The order of the low levels of LiHe³⁺ at R = 0.6 bohr

Two electrons move in the continuum around fixed nuclei: Li and He are a distance R apart, where R = 0.6. In atomic units Ĥ = h₁ + h₂ + 1/r₁₂, with h = −∇²/2 − 3/r_Li − 2/r_He. Energies omit the nuclear repulsion, 6/0.6 = 10. The point group is C∞v, of whose rotations about the z axis only multiples of 45° are used to sort the states. Levels are numbered 1¹Σ⁺, 2¹Σ⁺, … in each sector. How much of their order can be proved?

Bounds are rounded outwards (lower ones down, upper ones up). Gaps come from the printed numbers.

The states of h below −0.63 are counted by the eigenvalues above 1 of its Birman–Schwinger kernel. Expanding that in 1300 Sturmians, with a bound on the rest, shows that eigenvalue number 31 is at most 0.922, so there are only 30: 10×σ + 6×π + 3×δ + φ. Gaussian orbitals |i⟩ approximate those, and 3×π + 3×σ + δ more allow for correlation. Bounds on their residuals prove h ≥ Σ eᵢ|i⟩⟨i| − 0.63(1 − P), where P projects on all 41. These are the main ones used below, with their radius about the centre of charge, their mean inverse distance from each kind of centre (which shows where they sit) and their e:

orbital | √⟨r²⟩ | ⟨1/r_Li⟩ | ⟨1/r_He⟩ | e
1σ | 0.526 | 2.99 | 2.09 | −8.038
2σ | 0.916 | 1.59 | 1.86 | −3.826
1π | 1.22 | 1.07 | 1.02 | −2.836
3σ | 1.63 | 0.93 | 0.80 | −2.464
4σ | 2.4 | 0.62 | 0.68 | −1.552
5σ | 2.2 | 0.59 | 0.60 | −1.432
2π | 2.2 | 0.57 | 0.57 | −1.406
1δ | 2.3 | 0.53 | 0.53 | −1.355
3π | 2.9 | 0.50 | 0.49 | −1.303
6σ | 3.4 | 0.45 | 0.41 | −1.182

Without repulsion a configuration has its bare energy, the sum of its e. A state with an electron outside P is only known to lie above −8.038 − 0.63 = −8.668, a ceiling on every bound from these orbitals. Bazley's projection restores part of the repulsion: by Cauchy–Schwarz, 1/r₁₂ is at least the operator that is (Q r₁₂ Q)⁻¹ on a set Q of configurations and 0 elsewhere, so that replacement lowers every level. Here Q holds all 1681 products, and the true Ĥ in the same space gives upper bounds (23 s). Each gap is relative to the level's distance below the one-electron ion at −8.036.

level | leading configuration (uncertified) | its bare energy | lower | upper | gap
1¹Σ⁺ | (1σ)² 98% | −8.038 − 8.038 = −16.076 | −14.308 | −14.184 | 2.0%
1³Σ⁺ | 1σ 2σ 98% | −8.038 − 3.826 = −11.864 | −10.834 | −10.810 | 0.87%
2¹Σ⁺ | 1σ 2σ 93% | −8.038 − 3.826 = −11.864 | −10.496 | −10.393 | 4.4%
1³Π | 1σ 1π 97% | −8.038 − 2.836 = −10.874 | −10.000 | −9.987 | 0.67%
1¹Π | 1σ 1π 93% | −8.038 − 2.836 = −10.874 | −9.888 | −9.857 | 1.7%
2³Σ⁺ | 1σ 3σ 97% | −8.038 − 2.464 = −10.502 | −9.816 | −9.803 | 0.74%
3¹Σ⁺ | 1σ 3σ 93% | −8.038 − 2.464 = −10.502 | −9.730 | −9.689 | 2.5%
3³Σ⁺ | 1σ 4σ 92% | −8.038 − 1.552 = −9.590 | −9.104 | −9.084 | 1.9%
4¹Σ⁺ | 1σ 4σ 81% | −8.038 − 1.552 = −9.590 | −9.056 | −9.010 | 4.7%
4³Σ⁺ | 1σ 5σ 90% | −8.038 − 1.432 = −9.470 | −8.962 | −8.942 | 2.2%
5¹Σ⁺ | 1σ 5σ 89% | −8.038 − 1.432 = −9.470 | −8.959 | −8.937 | 2.4%
2³Π | 1σ 2π 90% | −8.038 − 1.406 = −9.444 | −8.948 | −8.931 | 1.9%
2¹Π | 1σ 2π 90% | −8.038 − 1.406 = −9.444 | −8.946 | −8.927 | 2.1%
1³Δ | 1σ 1δ 91% | −8.038 − 1.355 = −9.393 | −8.920 | −8.905 | 1.7%
1¹Δ | 1σ 1δ 91% | −8.038 − 1.355 = −9.393 | −8.919 | −8.903 | 1.8%
3³Π | 1σ 3π 88% | −8.038 − 1.303 = −9.341 | −8.914 | −8.904 | 1.2%
3¹Π | 1σ 3π 81% | −8.038 − 1.303 = −9.341 | −8.886 | −8.869 | 2.0%
5³Σ⁺ | 1σ 6σ 89% | −8.038 − 1.182 = −9.220 | −8.857 | −8.842 | 1.9%

The same calculation puts every other level at −8.834 or above, so exactly 5·1 + 4·2 + 5·3 + 4·6 = 52 states lie lower, counting each level's spin and spatial degeneracy. The proved order is 1¹Σ⁺ < 1³Σ⁺ < 2¹Σ⁺ < 1³Π < 1¹Π < 2³Σ⁺ < 3¹Σ⁺ < 3³Σ⁺ < 4¹Σ⁺ < {4³Σ⁺, 5¹Σ⁺, 2³Π, 2¹Π} < {1³Δ, 1¹Δ, 3³Π} < 3¹Π < 5³Σ⁺, with overlapping enclosures in braces.

Separate Temple–Lehmann bounds with correlated Gaussians narrow 1¹Σ⁺ to [−14.19225518, −14.19224882], 1³Σ⁺ to [−10.813891, −10.813779], 2¹Σ⁺ to [−10.40846, −10.40829], 1³Π to [−9.988958, −9.988701], 1¹Π to [−9.861543, −9.861219], 2³Σ⁺ to [−9.80753, −9.80727] and 3¹Σ⁺ to [−9.69866, −9.69844].

Where one configuration makes up at least half of both a triplet and a singlet of the same symmetry, the best of these enclosures test Hund's rule. The means are those of the pure configuration in each spin:

configuration | levels | ⟨r₁₂⟩ | ⟨1/r₁₂⟩ | singlet − triplet | lower level
1σ 2σ | 1³Σ⁺, 2¹Σ⁺ | 1.08, 0.859 | 1.09, 1.63 | [0.405319, 0.405601] | triplet
1σ 1π | 1³Π, 1¹Π | 1.27, 1.16 | 0.933, 1.14 | [0.127158, 0.127739] | triplet
1σ 3σ | 2³Σ⁺, 3¹Σ⁺ | 1.60, 1.57 | 0.730, 0.885 | [0.10861, 0.10909] | triplet
1σ 4σ | 3³Σ⁺, 4¹Σ⁺ | 2.32, 2.31 | 0.532, 0.612 | [0.028, 0.094] | triplet
1σ 5σ | 4³Σ⁺, 5¹Σ⁺ | 2.08, 2.07 | 0.575, 0.590 | [−0.017, 0.025] | undecided
1σ 2π | 2³Π, 2¹Π | 2.13, 2.12 | 0.557, 0.569 | [−0.015, 0.021] | undecided
1σ 1δ | 1³Δ, 1¹Δ | 2.22, 2.22 | 0.529, 0.535 | [−0.014, 0.017] | undecided
1σ 3π | 3³Π, 3¹Π | 2.73, 2.71 | 0.466, 0.515 | [0.018, 0.045] | triplet